One electron on the bare nuclei of C₄H₅PS (SMILES Pc1cccs1)

The 11 nuclei of C₄H₅PS are fixed by this idealized Z-matrix, in bohr and degrees:
P1
C2 P1 3.45
C3 C2 2.6 P1 124
C4 C3 2.7 C2 111 P1 180
C5 C4 2.6 C3 112 C2 0
S6 C5 3.25 C4 112 C3 0
H7 P1 2.65 C2 98 C3 155
H8 P1 2.65 C2 98 C3 60
H9 C3 2.05 C2 125 P1 0
H10 C4 2.05 C3 125 C2 180
H11 C5 2.05 C4 128 C3 180
One nonrelativistic electron in ℝ³ has H = −½Δ − Σ Zᵢ/rᵢ in atomic units. We enclose the deepest levels of this ion, C₄H₅PS⁵⁹⁺.

Bounds are rounded outwards (lower ones down, upper ones up). Percentages come from the printed numbers.

Near a nucleus Z, the other 10 attract by Φ + U₁ + U₂ + …, where the multipole Uₗ has the angular mean square (Mₗrˡ)²/(2l+1), so M₁ is the field. Its 1s level should be near e = −Z²/2 − Φ. Distances are shown rounded, but all sums use them unrounded.
P1: Φ = 6/3.45 + 6/5.36 + 6/7.69 + 6/8.01 + 16/5.82 + 2×1/2.65 + 1/5.83 + 1/9.52 + 1/9.94 ≈ 8.271, so e ≈ −120.771. The fields, 0.50 from C2, 0.47 from S6, 0.21 from C3, 0.14 from H7 and 6 more, combine to M₁ = 1.33; M₂ = 0.211 and M₃ = 0.070.
S6: Φ = 15/5.82 + 6/3.19 + 2×6/4.86 + 6/3.25 + 1/5.64 + 1/7.19 + 1/6.83 + 1/6.84 + 1/4.63 ≈ 9.601, so e ≈ −137.601. The fields, 0.59 from C2, 0.57 from C5, 0.44 from P1, 0.25 from C3 and 6 more, combine to M₁ = 1.53; M₂ = 0.284 and M₃ = 0.089.

Cutting space into disjoint balls and their exterior, with Neumann conditions, lowers every level. For a nucleus alone in a ball of radius d, the slopes of hydrogen's regular s and p solutions at Zd give floors, in units of Z²: S (d = 0.9) has its first two levels above −0.501×256 and −0.127×256; P (d = 1) has its first two levels above −0.501×225 and −0.126×225; C (d = 0.7) has no level under −0.522×36; H (d = 0.6) has no level under −2.557. In S6's ball the others attract by at most Σ Z/(distance − 0.9) ≈ 15/4.92 + 6/2.29 + 2×6/3.96 + 6/2.35 + 1/4.74 + 1/6.29 + 1/5.93 + 1/5.94 + 1/3.73, which rounds up to 12.3. The exterior's potential is harmonic, so it is lowest on some ball's surface. For each ball, here are that attraction, the floors under its first two levels, and the floor under the potential on its surface.
ball | others | first | second | surface
P1 | 10.6 | −123.4 | −39.0 | −25.6
C2 | 19.4 | −38.2 | – | −28.0
C3 | 16.5 | −35.3 | – | −25.1
C4 | 15.4 | −34.2 | – | −24.0
C5 | 16.2 | −35.0 | – | −24.8
S6 | 12.3 | −140.6 | −44.9 | −30.1
H7 (the worst H) | 15.1 | −17.7 | – | −16.8
So at most 2 levels lie under ρ = −44.9, set by S6's second level, and the ground energy is at least −140.6, against −1800 for the united atom. The balls tried give no ρ a full hartree above the 1s levels of C, so those aren't enclosed.

With that count, Temple's lower bound lies about σ²/(−44.9 − e) under the energy of a trial function with variance σ². A plain 1s has σ² ≈ M₁²/Z² + 9M₂²/2Z⁴ + 45M₃²/Z⁶. The factor 1 + Σ Uₗ(1/(lZ²) + r/((l+1)Z)), over l ≤ L, cancels those multipoles and gains about 9M₁²/4Z⁴ + 15M₂²/2Z⁶ + 525M₃²/8Z⁸.
P1: σ² ≈ 1.33²/225 + 0.211²/11250 + 0.070²/253125 ≈ 0.0079, and with every remainder bounded it is at most 0.0079, costing 0.0079/75.9 = 0.00010. Polarizing gains 7.9×10⁻⁵ + 2.9×10⁻⁸ + 1.3×10⁻¹⁰, and leaves σ² ≤ 4.6×10⁻⁶, 6.6×10⁻⁸, 4.5×10⁻⁸ for L = 1, 2, 3.
S6: σ² ≈ 1.53²/256 + 0.284²/14564 + 0.089²/372827 ≈ 0.0091, and with every remainder bounded it is at most 0.0092, costing 0.0092/92.7 = 9.9×10⁻⁵. Polarizing gains 8.0×10⁻⁵ + 3.6×10⁻⁸ + 1.2×10⁻¹⁰, and leaves σ² ≤ 6.0×10⁻⁶, 7.0×10⁻⁸, 4.7×10⁻⁸ for L = 1, 2, 3.

Lehmann's method treats the 2 functions together: if (H−λ)(H−ρ) is negative on the span of m of them, m levels lie between λ and ρ. Terms between sites are bounded by Cauchy–Schwarz. This and Ritz's upper bounds take 0.2 s of interval arithmetic. The table has each level's enclosure without polarization, its widths before rounding as L grows, and the best enclosure.
level | near | L=0 | widths at L=1, 2, 3 | best | width/Φ
1 | S6 | [−137.600971, −137.600870] | 6×10⁻⁸, 7×10⁻¹⁰, 4×10⁻¹⁰ | [−137.600951690, −137.600951688] | 2×10⁻⁸%
2 | P1 | [−120.77135, −120.77123] | 6×10⁻⁸, 8×10⁻¹⁰, 5×10⁻¹⁰ | [−120.771317465, −120.771317463] | 2×10⁻⁸%

To more digits S6's e is in [−137.6008710, −137.6008709], so level 1 lies between 8.06×10⁻⁵ and 8.08×10⁻⁵ below it. The balls' −140.6 was 2.2% too low.